Is there a gap in a qutrit chain with the moves 10 ↔ 12 and 11 ↔ 20?

Each site of an infinite chain has the states |0⟩, |1⟩, |2⟩, and H = Σhᵢ, where hᵢ acts on 2 consecutive sites as 3P₁ + 3P₂ + P₃, with orthogonal projectors on
P₁: 2|10⟩ − |12⟩
P₂: 2|11⟩ − |20⟩
P₃: |01⟩
Bound Δ, the infimum of the positive spectrum over all finite defects and domain walls between zero-energy states.

All bounds are rounded outwards (lower ones down, upper ones up). The percentage width comes from the printed bounds.

Up to period 3, the repeating patterns on which no term acts are 0 and 2.

Upper bounds. H maps a finite defect in such patterns only to other shapes and positions of it, and any positive level among these is at least Δ. A search of hundreds of defects for low levels gave these examples:
- …222 0 222…, …222 11 222…, …222 110 222… and …222 00 222… form a closed class, which stays in place. On it 5H = [[3,−6,0,0], [−6,15,−6,0], [0,−6,24,−6], [0,0,−6,3]]. Here there is 1 zero mode, and the next level is (15 − 6√5)/5 ≤ 0.3168.
- …000 11 222…, …000 20 222…, …000 110 222… and …000 200 222… form a closed class, which stays in place. On it 5H = [[20,−6,−6,0], [−6,3,0,0], [−6,0,29,−6], [0,0,−6,3]]. Here the lowest level is (10 − √85)/5 ≤ 0.1561.
- …222 0011 222… belongs to a closed class of 16 shapes, which stays in place. Here the lowest level is at most 0.0229639.

On 3 sites, h₁+h₂ splits the strings on which it acts into connected classes:
001: 1
010 012: [[17,−6], [−6,8]]/5, eigenvalues 1, 4
011 020 (and 1 more with this spectrum): [[17,−6], [−6,3]]/5, characteristic polynomial 5x² − 20x + 3, eigenvalues (10 − √85)/5, (10 + √85)/5
100 111 120 201: [[12,0,−6,0], [0,24,−6,−6], [−6,−6,6,0], [0,−6,0,8]]/5, characteristic polynomial 125x⁴ − 1250x³ + 3660x² − 3240x + 432, eigenvalues 0.161, 1.28, 3.02, 5.54
102 122 (and 2 more with this spectrum): [[12,−6], [−6,3]]/5, eigenvalues 0, 3
110 112 200 202: [[24,−6,−6,0], [−6,15,0,−6], [−6,0,3,0], [0,−6,0,3]]/5, characteristic polynomial x(x − 3)(5x² − 30x + 9), eigenvalues 0, (15 − 6√5)/5, 3, (15 + 6√5)/5

Lower bounds. Let εₘ be the least nonzero level of m consecutive terms with open ends. Terms more than 1 apart commute, so their products are ≥ 0, and ‖h‖ ≤ 3. Squaring the block and adding its translates, as Knabe did, then gives Δ ≥ (mεₘ − 3)/(m − 1), which no length below makes positive. More flexibly, a semidefinite program makes Σᵢⱼhᵢhⱼ/(m − |i − j|) − γΣhᵢ/m + Y⊗1 − 1⊗Y ≥ 0 on the block, where Y acts on the excited states of m − 1 terms, within each class of strings that they connect. Over all translates Y cancels and only distant products are missing, so H² ≥ γH and Δ ≥ γ.
m | largest matrix | εₘ ≥ | in the class of | unknowns in Y | γ | seconds
2 | 4 | 0.1560 | 011 | 3 | fails (≈ −2.2) | 0.03
3 | 8 | 0.0329 | 1011 | 29 | fails (≈ −0.18) | 0.04
4 | 16 | 0.0229 | 11011 | 167 | 0.0190 | 0.4
5 | 32 | 0.0229 | 110110 | 841 | 0.022900 | 1
6 | 64 | 0.0229 | 0211011 | 4141 | 0.0229628 | 19
7 | 128 | 0.0229 | 00211011 | – | not run | 0.6
8 | 256 | 0.0229 | 000211011 | – | not run | 2

What mattered at m = 5. Each version of that inequality is limited by a worst block state (uncertified), whose products at distance 0, 1, … add up to about the best γ, in units of its energy. With Y = 0 it has 14, 33, 33, 17, 3% of its energy on successive terms (averaged over degenerate states), whereas Y forces equal shares.
version | % of its energy in the leading parts of h | products by distance | γ
Y = 0 | P₁: 38, P₂: 34, P₃: 28 | 2.439, −3.106, 0.213, 0.003, ≈0 | none
no products beyond distance 1 | P₂: 71, P₁: 29, the rest: <1 | 2.999, −3.655 | none
full | P₃: 57, P₂: 25, P₁: 18 | 1.8617, −1.9646, 0.1205, 0.0053, ≈0 | 0.022900

So 0.0229628 ≤ Δ ≤ 0.0229639, a width of 0.0048% of the upper bound.